Three electrons in a tilted lattice of three wells, in one dimension

Three electrons (ħ = m = 1) move in the continuum between hard walls at x = ±6, in the potential v(x) = −0.25 cos(πx/2) + 0.05x. They have the softened Coulomb repulsion w(r) = 0.5/√(r² + 1). E is the lowest doublet, and E′ the lowest quartet.

Bounds, including those on w, one-electron levels and Onsager's cost, are rounded outwards (lower ones down, upper ones up). Tabulated gaps and the percentage recovered come from the printed numbers.

The lowest one-electron levels are:
orbital | free wavenumber | energy to first order in v | certified at least
1 | (1/12)π | 0.034 + 0 | −0.100
2 | (1/6)π | 0.137 + 0 | 0.068
3 | (1/4)π | 0.308 − 0.125 | 0.290
4 | (1/3)π | 0.548 + 0 | 0.552
Dropping w gives E ≥ −2 × 0.100 + 0.068 = −0.132, and w ≥ w(12) ≥ 0.041 for each of three pairs raises that to −0.009.

Onsager: w is positive definite, so the three electrons with countercharges 0.8, 0.8 and 0.8 at −4.25, −2.5 and 1.75 have energy ≥ 0, self-terms included. In place of their repulsion, v gains 0.8w(|x + 4.25|) + 0.8w(|x + 2.5|) + 0.8w(|x − 1.75|), at a cost of ½(3 + 0.8² + 0.8² + 0.8²)w(0) + 0.64w(1.75) + 0.64w(4.25) + 0.64w(6) ≤ 1.515. The new levels give E ≥ 2 × 0.489 + 0.577 − 1.515 = 0.040, recovering 28% of w's effect (about 0.612).

A preliminary trial state gives E ≤ 0.48. Bazley's inequality w ≥ P[P(w + c)⁻¹P]⁻¹P − c holds for any projection P and shift c > 0. If P keeps the orbital products with energy under the cutoff 0.48 + 3c, all others stay at or above 0.48, and a finite matrix gives the bound. Projected singly, the pairs in the orbitals (1,1,2), even or odd under exchange, would trade means for harmonic means:
pair | number | ⟨w⟩ | 1/⟨1/(w + 0.15)⟩ − 0.15
(1,1) even | 1 | 0.328 | 0.291
(1,2) odd | 1.5 | 0.190 − 0.049 ≈ 0.141 | 0.132
(1,2) even | 0.5 | 0.190 + 0.049 ≈ 0.239 | 0.194
First order is about −0.132 + 0.328 + 1.5 × 0.141 + 0.5 × 0.239 ≈ 0.527. The cutoff 0.93 keeps 19 doublets and gives 0.470. The best trial state's main configurations in the first eight orbitals have these uncertified weights.
orbitals | energy | in that matrix's lowest state | in the best trial state
(1,1,2) | −2 × 0.100 + 0.068 = −0.132 | 0.7455 | 0.7146
(1,1,3) | −2 × 0.100 + 0.290 = 0.090 | 0.2194 | 0.2352
(1,2,3) | −0.100 + 0.068 + 0.290 = 0.258 | 0.0119 | 0.0166
(1,2,2) | −0.100 + 2 × 0.068 = 0.036 | 0.0096 | 0.0139
(2,2,3) | 2 × 0.068 + 0.290 = 0.426 | 0.0077 | 0.0098
(1,2,4) | −0.100 + 0.068 + 0.552 = 0.520 | 0.0035 | 0.0041
(2,3,4) | 0.068 + 0.290 + 0.552 = 0.910 | 0.0007 | 0.0009
all others | – | 0.0017 | 0.0049

Rayleigh–Ritz gives upper bounds, and gaps are relative to w's effect, 0.612.
c | cutoff | states | lower | upper | gap | time
0.15 | 0.93 | 19 | 0.470 | 0.484 | 2.3% | 80 ms
0.5 | 1.98 | 57 | 0.4780 | 0.4804 | 0.39% | 0.12 s
1 | 3.48 | 145 | 0.47937 | 0.47978 | 0.067% | 0.16 s
2 | 6.48 | 384 | 0.479632 | 0.479681 | 0.0080% | 0.37 s
5 | 15.48 | 1506 | 0.4796657 | 0.4796678 | 0.00034% | 5.4 s
So 0.4796657 ≤ E ≤ 0.4796678. Even without w, the enclosures of the orbital energies would leave a gap of 8.7×10⁻⁷. The trial state has ⟨Σw⟩ ≈ 0.535 and largest natural occupations 1.964, 1.002, 0.027, 0.006.

The same method encloses the other state.
state | bound without w | main orbitals and weight | lower | upper | minus E
lowest quartet | 0.258 | (1,2,3), 98% | 0.619910 | 0.619931 | [0.1402422, 0.1402653]

Other repulsions give:
w | E | E′ − E
0.05/√(r² + 1) | [−0.06559, −0.06558] | [0.36145, 0.36147]
0.125/√(r² + 1) | [0.03143, 0.03144] | [0.31963, 0.31965]
0.25/√(r² + 1) | [0.18886, 0.18887] | [0.25301, 0.25303]
0.75/√(r² + 1) | [0.71878, 0.71883] | [0.07535, 0.07541]